From DQG towards DQG+T1+T2, one inequality at a time: H₂SiO⁺, (7e, 6o)

The model geometry is planar C2v, with these bond lengths in Å: Si–O 1.62; each Si–H 1.48. Angle: H1–Si–H2 131°. H is the Coulomb Hamiltonian of 7 electrons in the 6 natural orbitals of a ²B₂ CASSCF/cc-pVDZ solution, with 8 inner orbitals (5 a₁, 1 b₁, 2 b₂) kept full. This finite model is defined by its integrals in double precision, and its lower bounds say nothing about the continuum.

Orbitals (C2v labels; main atomic weights; outer means beyond the valence shells):
1 (a₁): on O; O 2s 86%, O 2p 9%
2 (a₁): σ(Si–O); O 2p 75%, Si 3p 14%
3 (b₁): O 2pπ
4 (b₂): O 2p
5 (b₁): partly outer
6 (a₁): σ*(Si–O); Si 3p 30%, Si 3s 20%, O 2p 13%, non-valence 27%

The determinant Φ with occupations |222100⟩ and unpaired spins up lies at −364.6098 hartree. E is H's lowest doublet eigenvalue, in millihartree (mEh) from there, and −E will be called the correlation energy. Starting from the DQG lower bound, how much does each short violated inequality of type T1 or T2 buy?

Energy bounds are rounded outwards (lower ones down, upper ones up). The gaps and percentages that follow come from the printed numbers.

⟨H⟩ is linear in the one- and two-electron density matrices (the moments), so its minimum under conditions that every state obeys is a lower bound, here certified in interval arithmetic. The minimizing moments are called the optimum. With annihilators a, occupations n = a†a and their total N, ⟨B†B⟩ ≥ 0 for any linear combination B of monomials aa (D), a†a† (Q) or a†a (G). For aaa (T1) or a†aa (T2), the three-electron terms cancel in ⟨B†B + BB†⟩ ≥ 0. With S_z = S = 1/2, the sum rules are ⟨X(N↑ − 4)⟩ = ⟨X(N↓ − 3)⟩ = ⟨XS₊⟩ = 0 for X = 1 or a†a.

Full CI (49 ²B₂ functions) gives a state Ψ with the leading weights |222100⟩ 0.970, |211111⟩ 0.012, |220120⟩ 0.0085, |202102⟩ 0.0058, |221110⟩ 0.0016, |212101⟩ 0.00087 and occupations 1.999, 1.975, 1.969, 1.000, 0.032, 0.026. Ψ proves E ≤ −60.3738 and is numerically exact, so a lower bound's gap to that is its own slack. DQG gives E ≥ −62.501, a gap of 3.5% of the correlation energy, and DQG+T1+T2 gives E ≥ −60.5332 (0.26%, in 1.4 s). Each step below finds a few monomials that expose a violation in the last optimum, imposes the condition on all their combinations (a small block of its matrix), and minimizes again. Progress is given as a share of the way from DQG to DQG+T1+T2. Moments are uncertified, and those of the DQG optimum include the occupations 1.998, 1.973, 1.965, 1.005, 0.034, 0.027.

Step 1. The optimum violates T2 on orbitals 2 [σ(Si–O)], 3 [O 2pπ] and 6 [σ*(Si–O)]. For B = a†₃↓a₆↑a₂↑ (braces are anticommutators), {B†, B} = n₂↑(1−n₃↓)n₆↑ + (1−n₂↑)n₃↓(1−n₆↑) = n₃↓ − n₂↑n₃↓ + n₂↑n₆↑ − n₃↓n₆↑ has the mean 0.0004 in Ψ, but −0.0006 in that optimum. Then E ≥ −62.484, up by 0.017, and 0.9% of the way.

Step 2. The optimum violates T2 on orbitals 2 [σ(Si–O)], 3 [O 2pπ], 5 [partly outer] and 6 [σ*(Si–O)]. Take B₁ = a†₆↓a₅↓a₅↑ and B₂ = a†₂↓a₅↓a₃↑.
rounded mean of | Ψ | after step 1
{B₁†, B₁} = n₅↑n₅↓(1−n₆↓) + (1−n₅↑)(1−n₅↓)n₆↓ = n₆↓ + n₅↑n₅↓ − n₅↑n₆↓ − n₅↓n₆↓ | 0.0152 | 0.0150
{B₂†, B₂} = (1−n₂↓)n₃↑n₅↓ + n₂↓(1−n₃↑)(1−n₅↓) | 0.0043 | 0.0032
{B₁†, B₂} = [n₅↓ + (1−n₅↓)]a†₂↓a†₅↑a₆↓a₃↑ = a†₂↓a†₅↑a₆↓a₃↑ | −0.0070 | −0.0074
In the last column the cross term's size exceeds the Cauchy–Schwarz limit √(0.0150×0.0032) = 0.0069. For B = B₁ + 2B₂, ⟨B†B + BB†⟩ = 0.0150 + 4×0.0032 − 4×0.0074 = −0.0018, against 0.0044 in Ψ. Then E ≥ −62.482, up by 0.002, and 1.0% of the way.

Step 3. The optimum violates T1 on orbitals 1 [on O], 2 [σ(Si–O)] and 6 [σ*(Si–O)]. Take B₁ = a₆↓a₂↓a₂↑ and B₂ = a₆↓a₂↓a₁↑.
rounded mean of | Ψ | after step 2
{B₁†, B₁} = n₂↑n₂↓n₆↓ + (1−n₂↑)(1−n₂↓)(1−n₆↓) = 1 − n₂↑ − n₂↓ − n₆↓ + n₂↑n₂↓ + n₂↑n₆↓ + n₂↓n₆↓ | 0.00061 | 0.00014
{B₂†, B₂} = n₁↑n₂↓n₆↓ + (1−n₁↑)(1−n₂↓)(1−n₆↓) | 0.00065 | 0.00013
{B₁†, B₂} = [n₂↓n₆↓ − (1−n₂↓)(1−n₆↓)]a†₂↑a₁↑ = −(1 − n₂↓ − n₆↓)a†₂↑a₁↑ | −0.00013 | −0.00048
In the last column the cross term's size exceeds the Cauchy–Schwarz limit √(0.00014×0.00013) = 0.00013. For B = B₁ + B₂, ⟨B†B + BB†⟩ = 0.00014 + 0.00013 − 2×0.00048 = −0.00069, against 0.00100 in Ψ. Then E ≥ −62.470, up by 0.012, and 1.6% of the way.

Step 4. The optimum violates T2 on orbitals 2 [σ(Si–O)], 3 [O 2pπ], 5 [partly outer] and 6 [σ*(Si–O)]. Take B₁ = a†₂↑a₃↓a₃↑ and B₂ = a†₆↑a₅↑a₃↓.
rounded mean of | Ψ | after step 3
{B₁†, B₁} = (1−n₂↑)n₃↑n₃↓ + n₂↑(1−n₃↑)(1−n₃↓) = n₂↑ − n₂↑n₃↑ − n₂↑n₃↓ + n₃↑n₃↓ | 0.01482 | 0.01490
{B₂†, B₂} = n₃↓n₅↑(1−n₆↑) + (1−n₃↓)(1−n₅↑)n₆↑ | 0.00806 | 0.00732
{B₁†, B₂} = −[n₃↓ + (1−n₃↓)]a†₃↑a†₆↑a₅↑a₂↑ = −a†₃↑a†₆↑a₅↑a₂↑ | 0.01032 | 0.01080
In the last column the cross term's size exceeds the Cauchy–Schwarz limit √(0.01490×0.00732) = 0.01044. For B = 2B₁ − 3B₂, ⟨B†B + BB†⟩ = 4×0.01490 + 9×0.00732 − 12×0.01080 = −0.00412, against 0.00798 in Ψ. Then E ≥ −62.463, up by 0.007, and 1.9% of the way.

Step 5. The optimum violates T2 on orbitals 2 [σ(Si–O)], 3 [O 2pπ], 5 [partly outer] and 6 [σ*(Si–O)]. Take B₁ = a†₂↓a₅↑a₂↑ and B₂ = a†₃↓a₆↑a₂↑.
rounded mean of | Ψ | after step 4
{B₁†, B₁} = n₂↑(1−n₂↓)n₅↑ + (1−n₂↑)n₂↓(1−n₅↑) = n₂↓ − n₂↑n₂↓ + n₂↑n₅↑ − n₂↓n₅↑ | 0.0074 | 0.0087
{B₂†, B₂} = n₂↑(1−n₃↓)n₆↑ + (1−n₂↑)n₃↓(1−n₆↑) | 0.0004 | 0.0000
{B₁†, B₂} = −[n₂↑ + (1−n₂↑)]a†₃↓a†₅↑a₆↑a₂↓ = −a†₃↓a†₅↑a₆↑a₂↓ | 0.0016 | 0.0018
In the last column B₂ has a mean square of about zero, which by Cauchy–Schwarz leaves no room for such a cross term. For B = B₁ − 4B₂, ⟨B†B + BB†⟩ = 0.0087 + 16×0.0000 − 8×0.0018 = −0.0057, against 0.0010 in Ψ. Then E ≥ −62.448, up by 0.015, and 2.7% of the way.

Step 6. The optimum violates T2 on orbitals 2 [σ(Si–O)], 5 [partly outer] and 6 [σ*(Si–O)]. Take B₁ = a†₅↓a₆↑a₂↓ and B₂ = a†₅↑a₆↑a₂↑.
rounded mean of | Ψ | after step 5
{B₁†, B₁} = n₂↓(1−n₅↓)n₆↑ + (1−n₂↓)n₅↓(1−n₆↑) = n₅↓ − n₂↓n₅↓ + n₂↓n₆↑ − n₅↓n₆↑ | 0.00453 | 0.00407
{B₂†, B₂} = n₂↑(1−n₅↑)n₆↑ + (1−n₂↑)n₅↑(1−n₆↑) | 0.00193 | 0.00105
{B₁†, B₂} = −[n₆↑ + (1−n₆↑)]a†₂↓a†₅↑a₅↓a₂↑ = −a†₂↓a†₅↑a₅↓a₂↑ | −0.00150 | −0.00247
In the last column the cross term's size exceeds the Cauchy–Schwarz limit √(0.00407×0.00105) = 0.00207. For B = B₁ + 2B₂, ⟨B†B + BB†⟩ = 0.00407 + 4×0.00105 − 4×0.00247 = −0.00161, against 0.00625 in Ψ. Then E ≥ −62.444, up by 0.004, and 2.9% of the way.

Step 7. The optimum violates T1 on orbitals 1 [on O], 2 [σ(Si–O)], 3 [O 2pπ], 5 [partly outer] and 6 [σ*(Si–O)]. Take B₁ = a₃↑a₁↓a₁↑, B₂ = a₆↓a₅↑a₂↑ and B₃ = a₅↓a₅↑a₃↑, with {B₁†, B₂} = 0.
rounded mean of | Ψ | after step 6
{B₁†, B₁} = n₁↑n₁↓n₃↑ + (1−n₁↑)(1−n₁↓)(1−n₃↑) = 1 − n₁↑ − n₁↓ − n₃↑ + n₁↑n₁↓ + n₁↑n₃↑ + n₁↓n₃↑ | 0.98433 | 0.98334
{B₂†, B₂} = n₂↑n₅↑n₆↓ + (1−n₂↑)(1−n₅↑)(1−n₆↓) | 0.00745 | 0.00803
{B₃†, B₃} = n₃↑n₅↑n₅↓ + (1−n₃↑)(1−n₅↑)(1−n₅↓) | 0.00056 | 0.00043
{B₁†, B₃} = [n₃↑ + (1−n₃↑)]a†₁↑a†₁↓a₅↓a₅↑ = a†₁↑a†₁↓a₅↓a₅↑ | −0.01346 | −0.02245
{B₂†, B₃} = [n₅↑ + (1−n₅↑)]a†₂↑a†₆↓a₅↓a₃↑ = a†₂↑a†₆↓a₅↓a₃↑ | −0.00160 | −0.00166
For B = B₁ + 6B₂ + 28B₃, the last column gives ⟨B†B + BB†⟩ = 0.98334 + 36×0.00803 + 784×0.00043 − 56×0.02245 − 336×0.00166 = −0.20542, against 0.40021 in Ψ. Then E ≥ −62.426, up by 0.018, and 3.8% of the way.

Step 8. The optimum violates T1 on orbitals 2 [σ(Si–O)], 5 [partly outer] and 6 [σ*(Si–O)]. Take B₁ = a₆↑a₅↑a₂↓ and B₂ = a₆↑a₅↓a₂↑.
rounded mean of | Ψ | after step 7
{B₁†, B₁} = n₂↓n₅↑n₆↑ + (1−n₂↓)(1−n₅↑)(1−n₆↑) = 1 − n₂↓ − n₅↑ − n₆↑ + n₂↓n₅↑ + n₂↓n₆↑ + n₅↑n₆↑ | 0.00394 | 0.00436
{B₂†, B₂} = n₂↑n₅↓n₆↑ + (1−n₂↑)(1−n₅↓)(1−n₆↑) | 0.00067 | 0.00099
{B₁†, B₂} = [n₆↑ + (1−n₆↑)]a†₂↓a†₅↑a₅↓a₂↑ = a†₂↓a†₅↑a₅↓a₂↑ | 0.00150 | 0.00242
In the last column the cross term's size exceeds the Cauchy–Schwarz limit √(0.00436×0.00099) = 0.00208. For B = B₁ − 2B₂, ⟨B†B + BB†⟩ = 0.00436 + 4×0.00099 − 4×0.00242 = −0.00136, against 0.00062 in Ψ. Then E ≥ −62.423, up by 0.003, and 4.0% of the way.

Some later steps, taken in the same way:
step | type | the block's lowest eigenvalue | E ≥ | of the way | gap over −E
10 | T1 | −0.00034 | −62.361 | 7.1% | 3.3%
15 | T2 | −0.00017 | −62.328 | 8.8% | 3.2%
20 | T1 | −0.00015 | −62.296 | 10% | 3.2%
30 | T1 | −0.00024 | −62.222 | 14% | 3.1%
40 | T1 | −0.000068 | −62.192 | 16% | 3.0%

At step 10, withdrawing the block of step 1, 2, 3, 4, 5, 6, 7 or 8 would cost under 0.001, under 0.001, 0.014, 0.001, 0.012, under 0.001, 0.029 or 0.005 mEh. After step 40, the whole matrices still have an eigenvalue of −0.00069 in T1 and −0.0014 in T2.